Weighted clusters for the spin-1 Heisenberg model in a field on the hyperkagome lattice, h = 4

Spins 1 sit on the infinite hyperkagome lattice (corner-sharing triangles in three dimensions). Its 3D cell has six sites (A1 to A6), and A4(0,1,0) is A4 shifted by (0,1,0) cells. Each cell's twelve bonds are equivalent, with J = 1: A1–A2, A1–A3, A1–A4, A1–A5, A2–A4(0,1,0), A2–A5, A2–A6(1,1,0), A3–A4, A3–A5(0,0,1), A3–A6, A4–A6(1,0,0), A5–A6(0,0,−1).
H = Σ J Sᵢ·Sⱼ − h Σ Sᶻᵢ counts each bond once, with h = 4 and ħ = 1. Bound the ground-state energy per site, e.

Bounds are rounded outwards (lower ones down, upper ones up), and a tiny safety margin can shift even round values. Unless stated otherwise, gaps and percentages come from the printed numbers.

Let c be the mean of ⟨S·S⟩ over the bonds and m that of ⟨Sᶻ⟩ over the sites. Then e = 2c − 4m. Let each bond take the field |J| from each end. One bond has S·S = −2, −1, 1 at total spin 0, 1, 2, and its lowest levels there are −2, −2, −1. Term by term, e ≥ −2 × 2 = −4.0000.

Any state bounds e from above. These repeat a unit along the given cell vectors, perhaps with commuting or disjoint gates on top, so that interval arithmetic can evaluate them on the infinite lattice.
optimized unit | repeated by | e ≤
six unentangled spins | (1,0,0) (0,1,0) (0,0,1) | −2.3333
six spins with 12 commuting gates exp(−iθSᶻSᶻ), one a bond, in local axes | (1,0,0) (0,1,0) (0,0,1) | −2.4526
two 9-site clusters | (1,1,−1) (1,0,1) (0,1,1) | −2.4389
two 9-site clusters joined by four 3-site gates | (1,1,−1) (1,0,1) (0,1,1) | −2.4956

For Anderson's cluster bound, spread one cell's total couplings, 12 for c and −24 for m, over the matching terms in a cluster, to make an operator W. Averaged over its symmetry copies, ⟨W⟩ = 6e in the ground state, so e ≥ λ/6 for its lowest eigenvalue λ. The weights can be tuned, and other terms added with weights that cancel over equivalent places, since neither changes that average. These are five of 22 clusters tried with tuned weights, each the best trade-off of bound and simplicity in its size range, except IV, picked as a weaker contrast:
I, a triangle: A1, A2, A5
II, A1 with its four neighbours: A1, A2, A3, A4, A5
III, a triangle with four of its six neighbours: A1, A2, A5, A3, A3(0,0,−1), A4, A6(0,0,−1)
IV, a bond with three of its five neighbours and two further sites: A1, A2, A5, A4, A4(0,1,0), A1(0,1,0), A2(0,−1,0)
V, a triangle with its six neighbours: A1, A2, A5, A3, A4, A3(0,0,−1), A4(0,1,0), A6(0,0,−1), A6(1,1,0)

The table has certified lower bounds on e, with the number of free weights in brackets. The gap is from a row's best bound to the best trial state's energy, relative to that energy's magnitude, 2.4956.
cluster | sites | bonds | equal weights | tuned weights | added one- and two-site terms | added three-site terms | gap | seconds
I | 3 | 3 | −2.6667 | none free | none free | not run | 6.9% | <0.1
II | 5 | 6 | −3.4001 | −2.6538 (2) | −2.6524 (8) | −2.6514 (12) | 6.2% | 1
III | 7 | 9 | −3.1249 | −2.6281 (7) | −2.6123 (42) | −2.6064 (138) | 4.4% | 23
IV | 7 | 7 | −3.3611 | −2.6667 (6) | −2.6667 (37) | −2.6556 (109) | 6.4% | 18
V | 9 | 12 | −2.8898 | −2.5976 (3) | −2.5915 (15) | not run | 3.8% | 23
On V, tuned weights close 74% of the gap from −2.8898 and added one- and two-site terms 1.5%.

Number the sites of V from 1 to 9. Each row's terms share its weight evenly.
for | terms | equal weight | mean in a ground state of that W | tuned weight
c | 1–2, 1–3, 2–3 | 3 | −0.860 | 5.7
c | 1–4, 1–5, 2–7, 2–9, 3–6, 3–8 | 6 | −0.293 | 4.8
c | 4–5, 6–8, 7–9 | 3 | 1.000 | 1.5
m | 1, 2, 3 | −8 | 0.126 | −16.8
m | 4, 5, 6, 7, 8, 9 | −16 | 0.937 | −7.2
Equal weights let c be −0.860 on 1–2 but 1.000 on the equivalent 4–5. Tuning gives these two terms the weights 1.9 and 0.50, and both means become −0.193 in a mixture of the tuned W's lowest states. For total Sᶻ = 3, 4, 5, 6, 7, W's lowest levels are −15.3701, −15.5753, −15.5914, −15.5103, −15.0504, and no other sector goes below the least of them. With these rounded weights, interval Cholesky factorization proves W ≥ −15.5915, so e ≥ −2.5986. The table's −2.5976 comes from a separate certificate, with the weights tuned to seven decimals.

That optimum still tells apart operators that the lattice makes equivalent. Added terms equalize the sets (a), (b) and (c) in turn, each the best of up to four tried, using four of the twelve further free weights.
set | added terms | mean just before its turn | weight
(a) | Sᶻ₁(Sᶻ₆)², Sᶻ₁(Sᶻ₇)², Sᶻ₂(Sᶻ₅)², Sᶻ₂(Sᶻ₈)², Sᶻ₃(Sᶻ₄)², Sᶻ₃(Sᶻ₉)² | 0.406 | −1.7
(a) | (Sᶻ₃)²Sᶻ₄, (Sᶻ₂)²Sᶻ₅, (Sᶻ₁)²Sᶻ₆, (Sᶻ₁)²Sᶻ₇, (Sᶻ₂)²Sᶻ₈, (Sᶻ₃)²Sᶻ₉ | 0.425 | 1.7
(b) | Sᶻ₁(Sᶻ₈)², Sᶻ₁(Sᶻ₉)², Sᶻ₂(Sᶻ₄)², Sᶻ₂(Sᶻ₆)², Sᶻ₃(Sᶻ₅)², Sᶻ₃(Sᶻ₇)² | 0.398 | −1.7
(b) | (Sᶻ₂)²Sᶻ₄, (Sᶻ₃)²Sᶻ₅, (Sᶻ₂)²Sᶻ₆, (Sᶻ₃)²Sᶻ₇, (Sᶻ₁)²Sᶻ₈, (Sᶻ₁)²Sᶻ₉ | 0.419 | 1.7
(c) | SˣSˣ + SʸSʸ on 1–2, 1–3, 2–3 | −0.364 | −5
(c) | SˣSˣ + SʸSʸ on 1–4, 1–5, 2–7, 2–9, 3–6, 3–8 | −0.360 | 3.7
(c) | SˣSˣ + SʸSʸ on 4–5, 6–8, 7–9 | −0.355 | 1.3
The five earlier weights are now 8.6, 2.7, 0.7, −17, −7. With this rounding, W ≥ −15.5619, so e ≥ −2.5937, a gain of 0.0049. With unrounded weights, the three steps bring 15%, 18% and 67% of the gain. The table's −2.5915 comes from a separate certificate, with all 15 free weights tuned to seven decimals.

The best lower bound is the table's entry for V with added one- and two-site terms, whose certificate isn't printed. So −2.5915 ≤ e ≤ −2.4956, which is 0.1623 to 0.2582 below the unentangled state's −2.3333.
uncertified mean | optimum of cluster V | best trial state | difference × coefficient in e
c | −0.1872 | −0.1238 | 0.1268
m | 0.5543 | 0.5620 | −0.0308
The last column adds up to 0.0960, which differs from cluster V's gap of 0.0959 as its optimum's means are only approximate.

Retuning cluster III, without added terms, at other values of h gives these bounds, beside its uncertified means:
h | e ≥ | c | m
1 | −1.6274 | −0.75 | 0.14
2 | −1.8227 | −0.63 | 0.28
3 | −2.1825 | −0.47 | 0.41
5 | −3.2527 | 0.16 | 0.71
6 | −4.0001 | 0.52 | 0.84
8 | −6.0001 | 1.00 | 1.00
Used as a trial state at another h, the original ground state has energy e + (−m)(h − 4), which can't be below that row's bound. Since e ≤ −2.4956, h = 6 gives m ≤ (−4.0001 + 2.4956)/(−2) ≤ 0.753 and h = 2 gives m ≥ (−1.8227 + 2.4956)/2 ≥ 0.336.